Quantum bond vibrations in a C₁₂H₁₀²⁺ skeleton with one four-membered ring and one seven-membered ring

In a Su–Schrieffer–Heeger model without Coulomb terms, 10 π electrons in all, each of spin ½, move on 12 carbon atoms, bonded along 1–2–3–4–5–6–7–8–9–10, 3–9, 5–12–11–6. The one-electron matrix h has −t on each of the 13 bonds, and each t is the coordinate of its own untruncated oscillator, with the potential (t − 1)²/κ and the quantum ω. In units of an unstrained bond's hopping, κ = 0.8 and ω = 0.2. Enclose the ground energy E, counted from the free oscillators' zero-point energy.

Bounds are rounded outwards (lower ones down, upper ones up), and both terms of a bond's energy are rounded so as to lower it. The tables' gaps come from the printed numbers.

At t = 1, det(x + h) = x²(x¹⁰ − 13x⁸ + 58x⁶ − 106x⁴ − 2x³ + 78x² + 2x − 19). The occupied Hückel levels are −2.394, −1.950, −1.468, −0.940, −0.663, which before rounding give −14.831. A Lewis structure that doubles 1–2, 3–4, 5–12, 6–11, 7–8, at t = 1.8, gives E ≤ −5·2.8 = −14.

At any geometry the electrons' energy is at least −tr|X| − 2μ, with X = h − μ, and tr|X| ≤ tr(A + XA⁻¹X)/2 for every matrix A > 0. That is quadratic in the t's, so H lies above a set of softened harmonic oscillators. For μ = 0 and a diagonal A, each atom adds −A/2. A bond gains −ct², with c the mean of 1/A on its two atoms, and its ground energy is −c/(1 − κc) + (ω/2)(√(1 − κc) − 1).
A = 2.3, as in McClelland's bound, gives E ≥ −12·1.15 − 13(0.6667 + 0.0193) = −22.718. Better, take A = 1.7 on the two atoms with one bond, 2.2 on the six atoms with two bonds and 2.6 on the four atoms with three bonds:
one bond of type 1–2: c = 195/374, 1 − κc = 109/187, energy −0.8945 − 0.0237
one bond of type 1–3: c = 215/442, 1 − κc = 135/221, energy −0.7963 − 0.0219
two bonds of type 2–2: c = 5/11, 1 − κc = 7/11, energy −0.7143 − 0.0203
seven bonds of type 2–3: c = 60/143, 1 − κc = 95/143, energy −0.6316 − 0.0185
two bonds of type 3–3: c = 5/13, 1 − κc = 9/13, energy −0.5556 − 0.0168
So E ≥ −(2·1.7 + 6·2.2 + 4·2.6)/2 − 1·0.9182 − 1·0.8182 − 2·0.7346 − 7·0.6501 − 2·0.5724 = −22.4011.

From above, relaxing the bonds to t = 1 + κp, with p the bond order, moves the levels to −3.40, −2.75, −2.24, −1.55, −1.16, at an elastic cost of 3.694. From the unrounded levels, that determinant gives E ≤ −18.480, and mixing in states with one phonon and one electron–hole pair gives E ≤ −18.585 (30 ms). The unrounded levels' HOMO–LUMO gap goes from 0.663 to 1.089. The tables give upper minus lower bound relative to the upper bound's gain over Hückel, here 3.754. The choice A = |X|, with μ at the Fermi level, makes the inequality exact at one geometry. At the relaxed one its diagonal is 1.61, 2.09, 2.18, 1.97, 2.13, 2.10, 2.03, 1.88, 2.38, 1.41, 1.83, 1.81. The first two rows are worked above, and the last bound is a separate certificate with a full matrix A.
A | E ≥ | gap
a number | −22.718 | 110%
by number of bonds | −22.4011 | 102%
|X| with every t ≈ 1.45 | no bound: the oscillators are unstable | undefined
|X| at the relaxed geometry | no bound: the oscillators are unstable | undefined
optimized (30 ms) | −18.961 | 10%

The optimized A leaves frequencies of 0.36, 0.52, 0.56, 0.59, 0.61, 0.63, 0.64, 0.71, 0.71, 0.75, 0.78, 0.81, 0.83 times ω. Against the determinant it loses 0.481, 6.5% of that in the potential's minimum and 93.5% in zero-point energy, while the phonon admixture gains 0.105. Uncertified:
bonds | Hückel p | relaxed t | mean t in the lower bound
1–2 | 0.84 | 1.71 | 1.69
2–3 | 0.49 | 1.35 | 1.35
3–4 | 0.59 | 1.48 | 1.47
3–9 | 0.42 | 1.33 | 1.32
4–5 | 0.67 | 1.56 | 1.52
5–6 | 0.40 | 1.30 | 1.30
5–12 | 0.38 | 1.26 | 1.28
6–7 | 0.62 | 1.51 | 1.48
6–11 | 0.40 | 1.28 | 1.30
7–8 | 0.68 | 1.55 | 1.54
8–9 | 0.49 | 1.37 | 1.36
9–10 | 0.72 | 1.60 | 1.58
11–12 | 0.71 | 1.63 | 1.57

one change | range of relaxed t | E ≥, relaxed A | E ≥, optimized A | E ≤ | gap
ω = 0.03 | as above | unstable | −18.559 | −18.498 | 1.7%
ω = 0.3 | as above | unstable | −19.180 | −18.630 | 14%
ω = 0.5 | as above | unstable | −19.594 | −18.707 | 23%
ω = 1 | as above | unstable | −20.532 | −18.856 | 42%
κ = 0.1 | 1.04 to 1.08 | −15.360 | −15.359 | −15.300 | 13%
κ = 0.2 | 1.07 to 1.17 | −15.885 | −15.881 | −15.769 | 12%
κ = 0.3 | 1.11 to 1.26 | −16.408 | −16.399 | −16.238 | 11%
κ = 1.2 | 1.35 to 2.07 | unstable | −21.006 | −20.471 | 9.5%
κ = 1.5 | 1.40 to 2.35 | unstable | −22.552 | −21.892 | 9.3%